A stack of four layers of electrons and holes

Fermions with the Coulomb interaction fill parallel planes, each with density 1/(πr_s²) and a neutralizing background in that plane, with no tunnelling. In Hartree units, we bound the ground-state energy per particle, ε, for d = 5, 8 and 20.

Layer | Height z | Charge | r_s | Flavours | Principal masses
1 | 0 | −1 | 15 | 2 | 1, 4
2 | d | −1 | 10 | 2 | 2, 10
3 | 3d | −1 | 10 | 2 | 5
4 | 4d | 1 | 6 | 1 | 5

Bounds on ε are rounded outwards (lower ones down, upper ones up). Gaps and the trial's gain come from the printed numbers.

A layer with ν flavours has kinetic energy at least t = 1/(ν m r_s²), and its Fermi sea has the exchange energy −8/(3π√ν r_s), with m the masses' geometric mean and exchange reduced by the ellipse. From above, each layer is independently a sea, a polarized sea or a crystal (a polarized determinant of Gaussians on a triangular lattice). Let x be its share of the particles.

Layer | Share x | t | Exchange | Best state | Kinetic | Potential
1 | 4/47 | 0.00111 | −0.0388 | crystal | 0.00657 | −0.0675
2 | 9/47 | 0.00112 | −0.0577 | crystal | 0.00831 | −0.1028
3 | 9/47 | 0.00100 | −0.0600 | crystal | 0.00656 | −0.1041
4 | 25/47 | 0.00556 | −0.141 | crystal | 0.0154 | −0.1713
So Σxt = 0.0035 and ε ≤ −0.124.

From below (Onsager, Lieb–Narnhofer), smear each charge of layer i, and its background, over a ball of radius Rᵢ, and let zᵢⱼ be the layers' distances. By Newton's theorem that can only lower repulsion, and leaves attraction alone if Rᵢ + Rⱼ ≤ zᵢⱼ. The smeared energy is positive, once the self-energies 3x/(5R) are added. A sheet's potential is −2πn|z|, so unsmearing the backgrounds costs xᵢ⟨|zᵢⱼ + h − h′| − zᵢⱼ⟩/r_s,j² for each ordered pair of layers, h and h′ being heights in their balls. Within a layer that's 18xR/(35r_s²). For hollow shells 3/5 and 18/35 become 1/2 and 2/3.

d = 5 | 1 | 2 | 3 | 4
R | 9.9 | 9.4 | 2 | 3
R/r_s | 0.66 | 0.94 | 0.20 | 0.50
self-energy | 0.0052 | 0.0122 | 0.0574 | 0.1064
own background | 0.0019 | 0.0093 | 0.0020 | 0.0228
Opposite charges about touch for 3–4 (2 + 3 ≤ 5). The overlap 1–2 (9.9 + 9.4 > 5) costs 0.0025. The remaining overlap 2–3 costs less than 0.0001. So ε ≥ 0.0035 − 0.1812 − 0.0360 − 0.0026, which certifies −0.217.

d = 8 | 1 | 2 | 3 | 4
R | 11 | 9.8 | 3.5 | 4.5
R/r_s | 0.73 | 0.98 | 0.35 | 0.75
self-energy | 0.0046 | 0.0117 | 0.0328 | 0.0709
own background | 0.0021 | 0.0097 | 0.0034 | 0.0342
Opposite charges about touch for 3–4 (3.5 + 4.5 ≤ 8). The overlap 1–2 (11 + 9.8 > 8) costs 0.0012. So ε ≥ 0.0035 − 0.1200 − 0.0494 − 0.0012, which certifies −0.168.

d = 20 | 1 | 2 | 3 | 4
R | 15.7 | 10.7 | 10.8 | 6.5
R/r_s | 1.0 | 1.1 | 1.1 | 1.1
self-energy | 0.0033 | 0.0107 | 0.0106 | 0.0491
own background | 0.0031 | 0.0105 | 0.0106 | 0.0494
The overlap 1–2 costs less than 0.0001. So ε ≥ 0.0035 − 0.0737 − 0.0736 − 0.0001, which certifies −0.144.

ε ≥ | d = 5 | d = 8 | d = 20
equal shells | −0.229 (R = 2.5) | −0.173 (R = 4) | −0.156 (R = 6.3)
unequal shells | −0.198 | −0.162 | −0.150
unequal balls | −0.217 | −0.168 | −0.144
best gap/0.128, the trial's gain over Σxt | 58% | 30% | 16%